The best order of 5 unequal ions in a linear harmonic trap

5 classical particles move on the x axis: 1 of kind A (charge q = 1, trap energy 0.5x²), 3 of kind B (charge q = 1, trap energy 0.5x² − 0.2x) and 1 of kind C (charge q = 2, trap energy x² + 0.2x). A pair at distance r adds qq′/r. Find the order in the ground state, and enclose its energy E₀.

Bounds, including the cost of other orders, are rounded outwards (lower ones down, upper ones up) after allowing for numerical error, which can move even a round value, and the closest rival's energy is rounded down and its slack up. Percentages come from the printed bounds.

In a fixed order each pair energy is convex in x′ − x, so it lies above its tangent at trial positions, a constant force qq′/r². The particles then decouple. With G the net force on one from the others and the linear term, minimizing kx²/2 − Gx, where k = q, gives E ≥ E_trial − Σ (kx − G)²/(2k) for that whole order. Take ACBBB at −1.85, −0.69, 0.36, 1.18, 2.08. For each later particle, a row gives the distance, the pair energy and the force on that particle.
A₁ | 1.16, 1.7241, 1.486 | 2.21, 0.4525, 0.205 | 3.03, 0.33, 0.109 | 3.93, 0.2545, 0.065
C₂ | 1.05, 1.9048, 1.814 | 1.87, 1.0695, 0.572 | 2.77, 0.722, 0.261
B₃ | 0.82, 1.2195, 1.487 | 1.72, 0.5814, 0.338
B₄ | 0.9, 1.1111, 1.235
particle | G | kx | slack
A₁ | −1.865 | −1.85 | 0.00011
C₂ | −1.361 | −1.38 | 9.0×10⁻⁵
B₃ | 0.394 | 0.36 | 0.00058
B₄ | 1.133 | 1.18 | 0.0011
B₅ | 2.099 | 2.08 | 0.00018
The rows' pair energies sum to 2.7611 + 3.6963 + 1.8009 + 1.1111, and the trap adds 4.2496. The minimum for ACBBB is therefore in [13.6169, 13.6190].

trial for ACBBB | lower | upper | gap/E₀
equal spacing 1 from −1.8, matched to the equilibrium | 12.79 | 13.80 | 7.4%
equilibrium rounded to 0.1 | 13.576 | 13.629 | 0.39%
equilibrium rounded to 0.01 | 13.6169 | 13.6190 | 0.015%
equilibrium rounded to 0.001 | 13.6187734 | 13.6187833 | 7.3×10⁻⁵%

The closest rival, CABBB, taken at −1.5, −0.4, 0.4, 1.2, 2.1, has the unbalanced forces 0.1644, −0.0602, 0.008, −0.0071, −0.0051, so it can't go below its energy less its slack, 13.6864 − 0.0087 = 13.6777. Certifying all 20 orders at their equilibria, in interval arithmetic, took 0.03 s. The table has the lowest 14 and the highest two.
rank | order | spacings | E, at least
1 | ACBBB | 1.16, 1.05, 0.81, 0.91 | 13.6187817
2 | CABBB | 1.08, 0.80, 0.80, 0.90 | 13.6839
3 | CBABB | 1.09, 0.77, 0.80, 0.90 | 13.840
4 | ABCBB | 0.92, 1.00, 1.07, 0.93 | 13.975
5 | CBBAB | 1.09, 0.77, 0.77, 0.91 | 13.998
6 | BCABB | 1.12, 1.02, 0.82, 0.91 | 14.054
7 | BACBB | 0.87, 1.01, 1.07, 0.93 | 14.155
8 | CBBBA | 1.09, 0.78, 0.78, 0.86 | 14.175
9 | BCBAB | 1.12, 1.03, 0.79, 0.92 | 14.215
10 | BCBBA | 1.12, 1.03, 0.80, 0.87 | 14.394
11 | ABBCB | 0.91, 0.79, 0.96, 1.21 | 14.469
12 | BBCAB | 0.89, 0.98, 1.04, 0.94 | 14.566
13 | BABCB | 0.86, 0.79, 0.97, 1.21 | 14.64
14 | BBCBA | 0.89, 0.99, 1.05, 0.89 | 14.74
19 | BBABC | 0.87, 0.75, 0.76, 0.99 | 15.48
20 | BBBAC | 0.87, 0.76, 0.73, 1.00 | 15.63
The first equilibrium's energy is at most 13.6187818. So 13.6187817 ≤ E₀ ≤ 13.6187818, and the ground state is ACBBB. Any other order costs at least 0.065 more, about 0.48% of E₀.